At which order in the interaction does each density-matrix bound fail? 1,2,3-triazine (C₃H₃N₃), (8e, 8o)

The model geometry is planar C2v, with these bond lengths in Å: C1–C2, C1–C3 1.39; C2–N1, C3–N3 1.33; N1–N2, N2–N3 1.29; C1–H1 1.08; C2–H2, C3–H3 1.08. Angles: C3–C1–C2 115°, N1–C2–C1 121°, H2–C2–C1 123°. H is the Coulomb Hamiltonian of 8 electrons in the 8 active orbitals of a ¹A₁ CASSCF/cc-pVDZ solution, with 17 inner orbitals (10 a₁, 7 b₂) kept full. The orbitals listed are the canonical Hartree–Fock orbitals of this H. This finite model is defined by its integrals in double precision, and its lower bounds say nothing about the continuum.

Orbitals (C2v labels; main atomic weights):
1 (a₁): σ(C1–H1); H1 1s 43%, C1 2p 40%
2 (b₁): π(C–N, N–N); N1/N3 2p 43%, N2 2p 28%
3 (a₂): π(C–N); N1/N3 2p 59%, C2/C3 2p 40%
4 (b₁): π(C–C); C1 2p 42%, C2/C3 2p 29%
5 (b₁): π*(C–C, N–N); N2 2p 33%, C1 2p 33%, N1/N3 2p 18%
6 (a₂): π*(C–N); C2/C3 2p 58%, N1/N3 2p 41%
7 (b₁): π*(C–C, C–N, N–N); C2/C3 2p 35%, N1/N3 2p 32%, C1 2p 18%
8 (a₁): σ*(C1–H1); H1 1s 55%, C1 2p 24%

The determinant Φ with occupations |22220000⟩ lies at −278.6323 hartree. E is H's lowest singlet eigenvalue, in millihartree (mEh) from there, and −E will be called the correlation energy. Now let F be Φ's Fock operator and H(λ) = F + λ(H − F), with integrals again in double precision. E(λ) is its lowest singlet eigenvalue minus ⟨Φ|H(λ)|Φ⟩. How do the lower bounds on E(λ)/λ² depend on λ?

Energy bounds are rounded outwards (lower ones down, upper ones up). The gaps and percentages that follow come from the printed numbers.

⟨H⟩ is linear in the one- and two-electron density matrices (the moments), so its minimum under conditions that every state obeys is a lower bound, here certified in interval arithmetic. The minimizing moments are called the optimum. With annihilators a, occupations n = a†a and their total N, ⟨B†B⟩ ≥ 0 for any linear combination B of monomials aa (D), a†a† (Q) or a†a (G). For aaa (T1) or a†aa (T2), the three-electron terms cancel in ⟨B†B + BB†⟩ ≥ 0. The moments are spin-invariant, and obey the sum rules ⟨X(N − 8)⟩ = ⟨XS_z⟩ = 0 for X = 1 or a†a.

The orbital energies are −721, −620, −434, −418, 126, 134, 394, 678 mEh. As λ → 0, E/λ² tends to the MP2 energy. In it, moving electrons i,j → a,b gives −c(x² + y² − xy)/Δ, with the repulsion integrals x = (i,a|j,b) and y = (i,b|j,a), the rise Δ in orbital energies, and c = 1, 2 or 4 orderings of the indices. The largest terms are:
3,4 → 5,6: (3,5|4,6) = 45 and (3,6|4,5) = −16, so −4×(45² + 16² + 45×16)/1112 = −10.8
1,1 → 8,8: (1,8|1,8) = 167, so −167²/2798 = −10.0
4,4 → 5,5: (4,5|4,5) = 87, so −87²/1088 = −7.0
3,3 → 6,6: (3,6|3,6) = 88, so −88²/1136 = −6.8
2,3 → 6,7: (2,6|3,7) = 51 and (2,7|3,6) = 39, so −4×(51² + 39² − 51×39)/1582 = −5.4
2,4 → 5,7: (2,5|4,7) = 47 and (2,7|4,5) = 35, so −4×(47² + 35² − 47×35)/1558 = −4.6
3,3 → 5,5: (3,5|3,5) = 56, so −56²/1120 = −2.8
From unrounded integrals, all terms add up to −64.71 (uncertified).

Bounds on E/λ², from above by the numerically exact full-CI state Ψ, with each gap as a share of that correlation energy. Pauli caps each spin orbital at one electron, and – was not solved. At λ = 2, the lowest state is no longer one that resembles Φ.
λ | weight of Φ | upper | D+Pauli | DQ | DG | DQG | DQG+T1 | DQG+T1+T2
1/32 | 0.99995 | −65.410 | −69563 (106249%) | −258.5 (295%) | −77.85 (19%) | −74.32 (14%) | −66.808 (2.1%) | –
1/16 | 0.99981 | −66.134 | −35084 (52950%) | −256.9 (288%) | −78.82 (19%) | −75.16 (14%) | −67.526 (2.1%) | –
1/8 | 0.9992 | −67.6464 | −17846 (26281%) | −254.1 (276%) | −80.83 (19%) | −76.94 (14%) | −69.041 (2.1%) | −67.6484 (0.0030%)
1/4 | 0.9965 | −70.9662 | −9235 (12913%) | −250.2 (253%) | −85.28 (20%) | −80.97 (14%) | −72.422 (2.1%) | −70.9767 (0.015%)
1/2 | 0.9826 | −79.1462 | −4946 (6149%) | −250.9 (217%) | −96.31 (22%) | −91.20 (15%) | −81.058 (2.4%) | −79.2230 (0.097%)
1 | 0.867 | −107.282 | −2822 (2530%) | −890 (730%) | −131.0 (22%) | −125.22 (17%) | −111.81 (4.2%) | −108.044 (0.71%)
2 | 0.001 | −254.927 | −1742 (583%) | −1326 (420%) | −265.02 (4.0%) | −261.46 (2.6%) | −256.277 (0.53%) | −255.411 (0.19%)
−1/2 | 0.9915 | −55.6082 | −7542 (13463%) | −344 (519%) | −66.05 (19%) | −63.93 (15%) | −57.62 (3.6%) | −55.6448 (0.066%)
−1 | 0.973 | −49.2102 | −4345 (8729%) | −1318 (2578%) | −60.75 (23%) | −58.34 (19%) | −52.24 (6.2%) | −49.4024 (0.39%)
seconds at λ = 1 | – | – | 0.06 | 0.08 | 0.1 | 0.1 | 0.3 | 1.8

If a gap in E goes as λᵖ, then doubling λ multiplies the gap in E/λ² by 2ᵖ⁻².
conditions | λ | p
D+Pauli | 1/32 to 1/16 | 2 + log₂(35017.866/69497.59) = 1.0
DQ | 1/32 to 1/16 | 2 + log₂(190.766/193.09) = 2.0
DG | 1/32 to 1/16 | 2 + log₂(12.686/12.44) = 2.0
DQG | 1/32 to 1/16 | 2 + log₂(9.026/8.91) = 2.0
DQG+T1 | 1/32 to 1/16 | 2 + log₂(1.392/1.398) = 2.0
DQG+T1+T2 | 1/8 to 1/4 | 2 + log₂(0.0105/0.0020) = 4.4
To judge by these couplings: D+Pauli fails already at first order; DQ, DG, DQG and DQG+T1 get the second-order (MP2) term wrong; DQG+T1+T2 has an error that falls much faster than λ².

An eigenvalue is the least value of a condition's mean square over B with coefficients of norm 1. These are uncertified, like the moments below (– if above −10⁻⁵).
λ | 1/8 | 1/4 | 1/2 | 1 | 2 | −1/2 | −1
G at the DQ optimum | −0.011 | −0.040 | −0.13 | −3.0 | −3.0 | −0.21 | −2.5
T1 at the DQG optimum | −0.00012 | −0.00048 | −0.0025 | −0.016 | −0.16 | −0.0011 | −0.0034
T2 at the DQG optimum | −0.00024 | −0.0011 | −0.0050 | −0.022 | −0.23 | −0.0021 | −0.0051

At λ = 1/4, the DQ optimum violates G, for example on orbitals 5 [π*(C–C, N–N)] and 6 [π*(C–N)]. Take B₁ = a†₅↑a₆↓ and B₂ = a†₆↑a₅↓.
rounded mean of | Ψ | DQ
B₁†B₁ = (1−n₅↑)n₆↓ = n₆↓ − n₅↑n₆↓ | 0.0011 | −0.0001
B₂†B₂ = n₅↓(1−n₆↑) = n₅↓ − n₅↓n₆↑ | 0.0012 | −0.0001
B₁†B₂ = a†₆↓a₅↑a†₆↑a₅↓ = −a†₆↑a†₆↓a₅↓a₅↑ | −0.0006 | −0.0034
The last column's −0.0001 for B₁ is already impossible, and the cross term makes it worse. For B = B₁ + B₂, ⟨B†B⟩ = −0.0001 − 0.0001 − 2×0.0034 = −0.0070, against 0.0011 in Ψ.

At λ = 1/4, the DQG optimum violates T1, for example on orbitals 2 [π(C–N, N–N)], 3 [π(C–N)], 4 [π(C–C)], 5 [π*(C–C, N–N)] and 6 [π*(C–N)]. Take B₁ = a₄↑a₃↑a₂↑ and B₂ = a₆↑a₅↑a₂↑ (braces are anticommutators).
rounded mean of | Ψ | DQG
{B₁†, B₁} = n₂↑n₃↑n₄↑ + (1−n₂↑)(1−n₃↑)(1−n₄↑) = 1 − n₂↑ − n₃↑ − n₄↑ + n₂↑n₃↑ + n₂↑n₄↑ + n₃↑n₄↑ | 0.9971 | 0.9978
{B₂†, B₂} = n₂↑n₅↑n₆↑ + (1−n₂↑)(1−n₅↑)(1−n₆↑) | 0.0004 | −0.0001
{B₁†, B₂} = [n₂↑ + (1−n₂↑)]a†₃↑a†₄↑a₆↑a₅↑ = a†₃↑a†₄↑a₆↑a₅↑ | −0.0146 | −0.0167
The last column's −0.0001 for B₂ is already impossible, and the cross term makes it worse. For B = B₁ + 35B₂, ⟨B†B + BB†⟩ = 0.9978 − 1225×0.0001 − 70×0.0167 = −0.2937, against 0.4651 in Ψ.

At λ = 1/4, the DQG optimum violates T2, for example on orbitals 4 [π(C–C)], 6 [π*(C–N)] and 7 [π*(C–C, C–N, N–N)]. Take B₁ = a†₄↓a₇↑a₆↑ and B₂ = a†₆↓a₇↑a₄↑.
rounded mean of | Ψ | DQG
{B₁†, B₁} = (1−n₄↓)n₆↑n₇↑ + n₄↓(1−n₆↑)(1−n₇↑) = n₄↓ − n₄↓n₆↑ − n₄↓n₇↑ + n₆↑n₇↑ | 0.99725 | 0.99797
{B₂†, B₂} = n₄↑(1−n₆↓)n₇↑ + (1−n₄↑)n₆↓(1−n₇↑) | 0.00036 | −0.00005
{B₁†, B₂} = −[n₇↑ + (1−n₇↑)]a†₆↑a†₆↓a₄↓a₄↑ = −a†₆↑a†₆↓a₄↓a₄↑ | 0.01248 | 0.01300
The last column's −0.00005 for B₂ is already impossible, and the cross term makes it worse. For B = B₁ − 45B₂, ⟨B†B + BB†⟩ = 0.99797 − 2025×0.00005 − 90×0.01300 = −0.27328, against 0.60305 in Ψ.

At λ = 2, the DQ optimum violates G, for example on orbitals 4 [π(C–C)] and 5 [π*(C–C, N–N)]. Take B₁ = a†₄↑a₅↑ and B₂ = a†₅↓a₄↓.
rounded mean of | Ψ | DQ
B₁†B₁ = (1−n₄↑)n₅↑ = n₅↑ − n₄↑n₅↑ | 0.377 | −0.086
B₂†B₂ = n₄↓(1−n₅↓) = n₄↓ − n₄↓n₅↓ | 0.271 | −0.086
B₁†B₂ = a†₅↑a₄↑a†₅↓a₄↓ = a†₅↑a†₅↓a₄↓a₄↑ | −0.121 | −0.398
The last column's −0.086 for B₁ is already impossible, and the cross term makes it worse. For B = B₁ + B₂, ⟨B†B⟩ = −0.086 − 0.086 − 2×0.398 = −0.968, against 0.406 in Ψ.

At λ = −1, the DG optimum violates Q, for example on orbitals 4 [π(C–C)], 5 [π*(C–C, N–N)] and 6 [π*(C–N)]. Take B₁ = a†₆↑a†₆↓, B₂ = a†₅↑a†₅↓ and B₃ = a†₄↑a†₄↓.
rounded mean of | Ψ | DG
B₁†B₁ = (1−n₆↑)(1−n₆↓) = 1 − n₆↑ − n₆↓ + n₆↑n₆↓ | 0.9860 | 0.9837
B₂†B₂ = (1−n₅↑)(1−n₅↓) = 1 − n₅↑ − n₅↓ + n₅↑n₅↓ | 0.9843 | 0.9820
B₃†B₃ = (1−n₄↑)(1−n₄↓) = 1 − n₄↑ − n₄↓ + n₄↑n₄↓ | 0.0064 | 0.0057
B₁†B₂ = a₆↓a₆↑a†₅↑a†₅↓ = a†₅↑a†₅↓a₆↓a₆↑ | 0.0061 | 0.0072
B₁†B₃ = a₆↓a₆↑a†₄↑a†₄↓ = a†₄↑a†₄↓a₆↓a₆↑ | 0.0450 | 0.0603
B₂†B₃ = a₅↓a₅↑a†₄↑a†₄↓ = a†₄↑a†₄↓a₅↓a₅↑ | 0.0580 | 0.0595
For B = B₁ + B₂ − 13B₃, the last column gives ⟨B†B⟩ = 0.9837 + 0.9820 + 169×0.0057 + 2×0.0072 − 26×0.0603 − 26×0.0595 = −0.1714, against 0.3861 in Ψ.

The DQ gap is 33 times the DG gap with repulsion (λ = 1), and 110 times it with attraction (λ = −1).